Weighted cluster bounds for the Hubbard model on a chain with four-rings and three sites per cell at n = 1

Spin-½ electrons move on an infinite one-dimensional lattice with sites A, B and C in each cell. Each cell's bonds, with the far end's cell offset in brackets, are of three types:
  α: A–B, A–B(1)
  β: A–C
  γ: A–C(1), C–A(1)
Coordination numbers are 5 for A, 2 for B, and 3 for C.

  H = −Σ_bonds t T_ij + Σ_sites (U/2) q_i²,

with T_ij = Σ_σ (c†_iσ c_jσ + h.c.) and q_i = n_i − 1. Here t = 1 and U = 8. There is n = 1 electron per site, and e is the ground-state energy per site. How well do clusters of 2 to 8 sites, and stars, bound e from below?

Bounds are rounded outwards (lower ones down, upper ones up), and levels are rounded down unless marked “about”. Unless stated otherwise, gaps and percentages come from the printed numbers.

Single bonds. Sharing each site's terms equally among its bonds writes H as a sum of two-site operators h.
  α, 2 per cell (1 = A, 2 = B): h = −T_12 + 0.8 q_1² + 2 q_2². With N = 0 to 4 electrons the lowest levels are 2.8, 1.4 − 0.2√34 ≥ 0.2338, 1.4 − 0.2√149 ≥ −1.0414, 1.4 − 0.2√34 ≥ 0.2338 and 2.8.
  β, 1 per cell (1 = A, 2 = C): h = −T_12 + 0.8 q_1² + (4/3) q_2². The levels are 32/15, 16/15 − (1/15)√241 ≥ 0.0317, −1.2, 16/15 − (1/15)√241 ≥ 0.0317 and 32/15.
  γ, 2 per cell (1 = A, 2 = C): the same h as β.
The minima add, so e ≥ [2 × (−1.0414) − 1.2 + 2 × (−1.2)]/3 ≥ −1.8943.

Stars. Give each site its own terms and half of each of its bonds. Its neighbours then enter through a single orbital 2, with hopping ½√(Σt²).
  A: Σt² = 5 × 1², so h = −√1.25 T_12 + 4 q_1², with lowest levels 4, 2 − 0.5√21 ≥ −0.2913, −1, 2 − 0.5√21 ≥ −0.2913 and 4 for N = 0 to 4.
  B: Σt² = 2 × 1², so h = −√0.5 T_12 + 4 q_1², with lowest levels 4, 2 − 1.5√2 ≥ −0.1214, 2 − √6 ≥ −0.4495, 2 − 1.5√2 ≥ −0.1214 and 4 for N = 0 to 4.
  C: Σt² = 3 × 1², so h = −√0.75 T_12 + 4 q_1², with lowest levels 4, 2 − 0.5√19 ≥ −0.1795, 2 − √7 ≥ −0.6458, 2 − 0.5√19 ≥ −0.1795 and 4 for N = 0 to 4.
So e ≥ [−1.0000 − 0.4495 − 0.6458]/3 ≥ −0.6985.

Upper bounds come from trial states. Uncorrelated sites, filled at random so as to minimize just the on-site terms, have energy 0. A Hartree–Fock state (local spins up to 0.47, a net spin of 0.17 per site) gives e ≤ −0.3867. Matrix-product states of bond dimension 16, 40 and 100 give e ≤ −0.4270, −0.4350 and −0.4352, the last with Sᶻ = 1/2 per cell. A gap is the distance from a lower bound to −0.4352, relative to the energy 0.4352 gained over the uncorrelated sites.

Anderson's clusters. Averaging a ground state over the lattice's symmetries keeps its energy and gives equivalent terms equal means. So if a cluster operator h has the same total coefficient, for each type of term, as one cell of H, then 3e = ⟨h⟩, which is at least the lowest level λ of h over all sectors of particle number and Sᶻ. Particle–hole symmetry makes a chemical potential unnecessary. A cluster's means refer to the lowest state of h, or to a mixture if there are several. Several clusters (I, II, …) may share h, and then their λ add. In equal sharing, each of them counts once for every symmetric copy that it has per cell. The table gives the lower bound on e when each total is shared equally, and when the shares are optimized. Sites are named by position, so B1 is site B of cell 1.
row | sites | shape | bonds | largest sector | equal weights | optimized | gap | seconds
(a) | A0 B0 C0; A0 B1 C1 | path; path | 1α 1β; 1α 1γ | 9 | −1.3173 | −1.2655 | 191% | <0.1
(b) | A0 C0 A1; A0 A1 B1 | path; path | 1β 1γ; 2α | 9 | −1.1909 | −1.1234 | 158% | <0.1
(c) | A0 C0 A1 B1 | 4-ring | 2α 1β 1γ | 36 | −0.9350 | −0.8314 | 91% | <0.1
(d) | A0 C0 A1 B1 C1 | three 4-rings | 2α 2β 2γ | 100 | −0.7185 | −0.7185 | 65% | <0.1
(e) | A0 A1 B1 C1 A2 | 4-ring, one dangling site | 2α 1β 2γ | 100 | −0.7351 | −0.6980 | 60% | <0.1
(f) | A0 B0 C0 A1 B1 C1 | three 4-rings, one dangling site | 3α 2β 2γ | 400 | −0.7116 | −0.6826 | 57% | 0.3
(g) | A0 A1 B1 C1 A2 B2 | two 4-rings | 4α 1β 2γ | 400 | −0.6692 | −0.6691 | 54% | 0.2
(h) | A0 C0 A1 B1 C1 A2 B2 | four 4-rings | 4α 2β 3γ | 1225 | −0.6236 | −0.5762 | 32% | 1
(i) | A0 C0 A1 B1 C1 A2 B2 C2 | six 4-rings | 4α 3β 4γ | 4900 | −0.5715 | −0.5011 | 15% | 10
At equal size, optimized (e) beats (d) despite having fewer bonds.

Number the sites as listed, from 1. Row (a) has bonds α 12, β 13 in I and α 12, γ 13 in II. Its optimized weights round to
  h on I = −0.67 T_12 − T_13 + 1.33 q_1² + 1.33 q_2² + 1.33 q_3².
  h on II = −1.33 T_12 − 2 T_13 + 2.67 q_1² + 2.67 q_2² + 2.67 q_3².
With 0, 1, 2, … electrons the lowest levels are about 3.99, 1.46, −0.43, −1.270, −0.43, 1.46, 3.99 on I; 8.01, 2.94, −0.83, −2.527, −0.83, 2.94, 8.01 on II. The proved minima give e ≥ [−1.2697 − 2.5269]/3 ≥ −1.2656. Keeping more decimals of the minima gives −1.2655.

Row (f) has bonds α 12 15 45, β 13 46, γ 16 34. Its optimized weights round to
  h = −0.41 T_12 − 0.99 T_15 − 0.6 T_45 − 0.53 T_13 − 0.47 T_46 − 1.46 T_16 − 0.54 T_34 + 3.44 q_1² + 0.56 q_4² − 0.02 q_2² + 4.02 q_5² + 1.36 q_3² + 2.64 q_6².
The levels are about 12.00, 6.72, 2.52, 0.10, −1.33, −2.048, −2.048, −2.048, −1.33, 0.10, 2.52, 6.72, 12.00. The proved minimum gives e ≥ −2.0483/3 ≥ −0.6828. A separate certificate, not shown, has less rounded coefficients, and its own minimum over all particle numbers gives −0.6826.

Row (g) has bonds α 13 23 26 56, β 24, γ 14 45. Its optimized weights round to
  h = −(T_13 + T_56)/2 − (T_23 + T_26)/2 − T_24 − 2(T_14 + T_45)/2 + 2.58(q_1² + q_5²)/2 + 1.42 q_2² + 4(q_3² + q_6²)/2 + 4 q_4².
The levels are about 12.00, 7.10, 4.01, 1.86, 0.14, −1.00, −2.007, −1.00, 0.14, 1.86, 4.01, 7.10, 12.00. The proved minimum gives e ≥ −2.0071/3 ≥ −0.6691.

Row (h) has bonds α 14 34 37 67, β 12 35, γ 15 23 56. In its certificate, h is the sum over rows of the coefficient times the average of the operators.
operators | equal share | mean at equal shares (uncertified) | optimized coefficient, rounded
T_ij on α bonds, total −2:
  T_14 | 1/4 | 0.55 | −0.56
  T_34 | 1/4 | 0.47 | −0.75
  T_37 | 1/4 | 0.60 | −0.46
  T_67 | 1/4 | 0.67 | −0.23
T_ij on β bonds, total −1:
  T_12 | 1/2 | 0.46 | −0.2
  T_35 | 1/2 | 0.27 | −0.8
T_ij on γ bonds, total −2:
  T_15 | 1/3 | 0.81 | −0.85
  T_23 | 1/3 | 0.89 | −0.5
  T_56 | 1/3 | 0.92 | −0.65
q_i² on A, total 4:
  q_1² | 1/3 | 0.14 | 0.92
  q_3² | 1/3 | 0.15 | 2.66
  q_6² | 1/3 | 0.13 | 0.42
q_i² on B, total 4:
  q_4² | 1/2 | 0.07 | 2.75
  q_7² | 1/2 | 0.09 | 1.25
q_i² on C, total 4:
  q_2² | 1/2 | 0.11 | 0.01
  q_5² | 1/2 | 0.15 | 3.99
The levels are about 12.00, 7.27, 3.60, 1.30, −0.02, −1.12, −1.64, −1.729, −1.64, −1.12, −0.02, 1.30, 3.60, 7.27, 12.00. The proved minimum gives e ≥ −1.7286/3 = −0.5762. Equal weights let ⟨T_67⟩ exceed ⟨T_34⟩ by 0.20, and the optimum brings both to about 0.56.

Reweighting (h) gains 0.0474, or 25% of its gap at equal weights. By the unrounded bounds of separate runs, reweighting only q_i² gives 18% of that gain and only T_ij gives 12%.

The gap 0.1410 of (h) splits among the terms of H by the difference of their uncertified means:
term | coefficient per site | mean in the bound | in the best trial state | part of the gap
T_ij on α bonds | −2/3 | 0.559 | 0.497 | 0.041
T_ij on β bonds | −1/3 | 0.352 | 0.406 | −0.018
T_ij on γ bonds | −2/3 | 0.824 | 0.480 | 0.229
q_i² on A | 4/3 | 0.142 | 0.126 | −0.021
q_i² on B | 4/3 | 0.075 | 0.059 | −0.021
q_i² on C | 4/3 | 0.130 | 0.078 | −0.069

Result: −0.5011 ≤ e ≤ −0.4352, a gap of 15%. The lower bound comes from row (i), by a separate certificate that is not shown. The best mean-field energy found, −0.3867, is too high by 0.0485 to 0.1144.